Choosing moments to bound the energy of a nine-site piece of the triangular lattice in the Hubbard model

The sites, with one orbital each, lie on a triangular grid:

   1           2
 3   4   5   6   7
   8           9

The 12 nearest-neighbour bonds are 3–4–5–6–7, 1–3, 1–4, 2–6, 2–7, 3–8, 4–8, 6–9 and 7–9. The Hamiltonian is H = −Σ tᵢⱼhᵢⱼ + U Σ nᵢ↑nᵢ↓, where hᵢⱼ = Σσ (c†ᵢσ cⱼσ + h.c.) hops along a bond. The hopping tᵢⱼ is −1.5 on 3–4 and 6–7, and −1 on the other bonds, with U = 4.

E₀ is the lowest energy of this finite lattice model with eight electrons. Which of 10 families of constraints raise a lower bound on it most cheaply?

Bounds are rounded outwards (lower ones down, upper ones up). Unless stated otherwise, gaps and percentages come from the printed numbers.

The one-electron levels are −2.137, −1.500, −1.412, −1.386, 0 (twice), 0.424, 2.886 and 3.124, so eight free electrons close a shell below a gap of 1.386, at a total of −12.87. With the interaction, the best determinant found, which breaks spin symmetry with |n↑ − n↓| up to 0.83, gives E₀ ≤ −6.237, and a Lanczos vector of spin 0 over 15,876 determinants gives E₀ ≤ −7.434. Their difference, 1.197, serves as the correlation energy.

A ground state makes the matrix ⟨A†B⟩ positive semidefinite for A, B in any list of operators, and has ⟨A†(Σnᵢ − 8)⟩ = 0, so the least ⟨H⟩ under these conditions is a lower bound. The first list has 1, cᵢσ, nᵢ, nᵢ↑nᵢ↓, cᵢ↑cᵢ↓, the spins Sᵢ and their adjoints. Averaging over spin rotations and the eight permutations of the sites that preserve H leaves 95 unknown moments, and the bound is −12.234. No state has the optimal moments found. They make site 4 empty, single and double with probabilities p₀ = 0.000, p₁ = 1.000 and p₂ = 0.000, for which Cauchy–Schwarz limits √(⟨h₁₄⟩² + ⟨h₃₄⟩² + ⟨h₄₅⟩² + ⟨h₄₈⟩²) to √(8p₁)(√p₀ + √p₂) = 0.00, yet they have √(0.674² + 1.106² + 1.207² + 0.674²) = 1.89.

At site 3 the equations of motion are
  [c₃↑, H] = c₁↑ + 1.5c₄↑ + c₈↑ + 4n₃↓c₃↑,
  [n₃↓c₃↑, H] = 4n₃↓c₃↑ + (n₃↓c₁↑ − S⁻₃c₁↓ + c†₁↓c₃↑c₃↓) + 1.5(n₃↓c₄↑ − S⁻₃c₄↓ + c†₄↓c₃↑c₃↓) + (n₃↓c₈↑ − S⁻₃c₈↓ + c†₈↓c₃↑c₃↓).
They suggest some of these 10 candidates, each taken together with adjoints, spin-rotated images and i ↔ j:
- Hubbard operators: nᵢ↓cᵢ↑ on the 9 sites
- singlet pairs: cᵢ↑cⱼ↓ − cᵢ↓cⱼ↑ on the 12 bonds
- triplet pairs: cᵢ↑cⱼ↑ on the 12 bonds
- spin-dressed electrons: Sᶻᵢcⱼ↑ + S⁻ᵢcⱼ↓ on the 12 bonds
- charge-dressed electrons: nᵢcⱼ↑ on the 12 bonds
- pair-dressed holes: c†ⱼ↓cᵢ↑cᵢ↓ on the 12 bonds
- electron triples: cᵢ↑cᵢ↓cⱼ↑ on the 12 bonds
- exchange operators: Sᵢ·Sⱼ on the 12 bonds
- distant spin dressings: Sᶻᵢcₖ↑ + S⁻ᵢcₖ↓ on the 9 pairs i, k two bonds apart
- four-site density matrices: ρ ⪰ 0 on the 14 connected sets of four

Each round tries every candidate left. The table gives the share of the remaining gap that it closes, and in brackets the moments that it adds. Of those that close at least 2% and a third of the round's largest share, the best per added moment is kept. A row ends when its family is kept, and too large means over 3500 moments. We stop after six rounds. Figures for sets whose bounds aren't printed use unrounded values.

candidate | round 1 | round 2 | round 3 | round 4 | round 5 | round 6
Hubbard operators | 76% (35)
singlet pairs | 33% (49) | 0% (41) | 0% (41) | 0% (41) | 0% (33) | 7% (23)
triplet pairs | 0% (19) | 0% (19) | 0% (19) | 0% (19) | 0% (11) | 0% (11)
spin-dressed electrons | 0% (121) | 71% (147)
charge-dressed electrons | 41% (119) | 22% (145) | 38% (219) | 30% (270)
pair-dressed holes | 33% (112) | 7% (148) | 29% (220) | 23% (272) | 43% (346)
electron triples | 0% (96) | 0% (88) | 0.1% (80) | 0% (80) | 1% (72) | 2% (39)
exchange operators | 0% (60) | 0% (60) | 0.4% (57) | 0.1% (49) | <0.1% (49) | 0% (49)
distant spin dressings | 0% (78) | 32% (98) | 31% (166)
four-site density matrices | 97% (3208) | 95% (3180) | 88% (3086) | 85% (3000) | too large | too large

round | added | moments | largest block | seconds for the kept set | E₀ ≥ | gap/correlation energy
1 | Hubbard operators | 130 | 8 | 0.04 | −8.571 | 95%
2 | spin-dressed electrons | 277 | 16 | 0.07 | −7.768 | 28%
3 | distant spin dressings | 443 | 22 | 0.2 | −7.664 | 19%
4 | charge-dressed electrons | 713 | 30 | 0.5 | −7.596 | 14%
5 | pair-dressed holes | 1059 | 38 | 0.8 | −7.526 | 7.7%
6 | singlet pairs | 1082 | 38 | 1 | −7.520 | 7.2%

The spin-dressed electrons work together with the Hubbard operators: they raise the bound by under 0.001 in round 1, but by 0.803 in round 2. Once the Hubbard operators are in, the gain from four-site density matrices falls from 4.674 to 1.077. Leaving one family out of the final set multiplies its gap by 3.9 (Hubbard operators), 5.1 (spin-dressed electrons), 1.42 (distant spin dressings), 1.77 (charge-dressed electrons), 1.89 (pair-dressed holes) and 1.07 (singlet pairs).

Here are some uncertified moments of the optima found, beside the symmetry-averaged trial state's. Spin correlations are left out where the energy needn't fix them yet.

moment | round 1 | round 2 | round 6 | trial state
⟨n₁⟩ | 0.922 | 0.859 | 0.839 | 0.823
⟨n₃⟩ | 0.861 | 0.935 | 0.954 | 0.969
⟨n₄⟩ | 0.876 | 0.952 | 0.982 | 1.004
⟨n₅⟩ | 0.839 | 0.788 | 0.770 | 0.760
⟨n₁↑n₁↓⟩ | 0.029 | 0.027 | 0.021 | 0.019
⟨n₃↑n₃↓⟩ | 0.046 | 0.108 | 0.130 | 0.148
⟨n₄↑n₄↓⟩ | 0.070 | 0.130 | 0.155 | 0.176
⟨n₅↑n₅↓⟩ | 0.038 | 0.046 | 0.054 | 0.054
⟨h₁₃⟩ | −0.799 | −0.764 | −0.715 | −0.711
⟨h₁₄⟩ | −0.640 | −0.583 | −0.552 | −0.549
⟨h₃₄⟩ | −0.790 | −0.949 | −1.071 | −1.155
⟨h₄₅⟩ | −0.989 | −1.022 | −1.035 | −1.023
⟨S₁·S₃⟩ | – | −0.129 | −0.103 | −0.081
⟨S₁·S₄⟩ | – | −0.069 | −0.052 | −0.039
⟨S₃·S₄⟩ | – | −0.140 | −0.203 | −0.226
⟨S₄·S₅⟩ | – | −0.247 | −0.198 | −0.186

With the multipliers checked in interval arithmetic, the families kept give −7.520 ≤ E₀ ≤ −7.434. For other values of U, here is the bracket with the first list and Hubbard operators, and the share of it that one more family closes. Families that would need 1800 moments or more in the original model are left out.

U | −8 | −2 | 1 | 2 | 8 | 16
E₀ ≤ | −36.268 | −17.450 | −11.025 | −9.515 | −5.506 | −4.265
E₀ ≥ | −37.376 | −17.688 | −11.100 | −9.834 | −7.645 | −6.987
singlet pairs | 0% | 0% | 0% | 0% | 0% | 0%
triplet pairs | 0% | 0% | 0% | 0% | 0% | 0%
spin-dressed electrons | 25% | 55% | 71% | 75% | 67% | 68%
charge-dressed electrons | 72% | 63% | 51% | 33% | 32% | 47%
pair-dressed holes | 40% | 36% | 22% | 15% | 3% | 2%
electron triples | 0% | 0% | 0% | 0% | 0% | 0%
exchange operators | 0% | 0% | 0% | 0% | 0% | 0%
distant spin dressings | 5% | 18% | 36% | 36% | 20% | 16%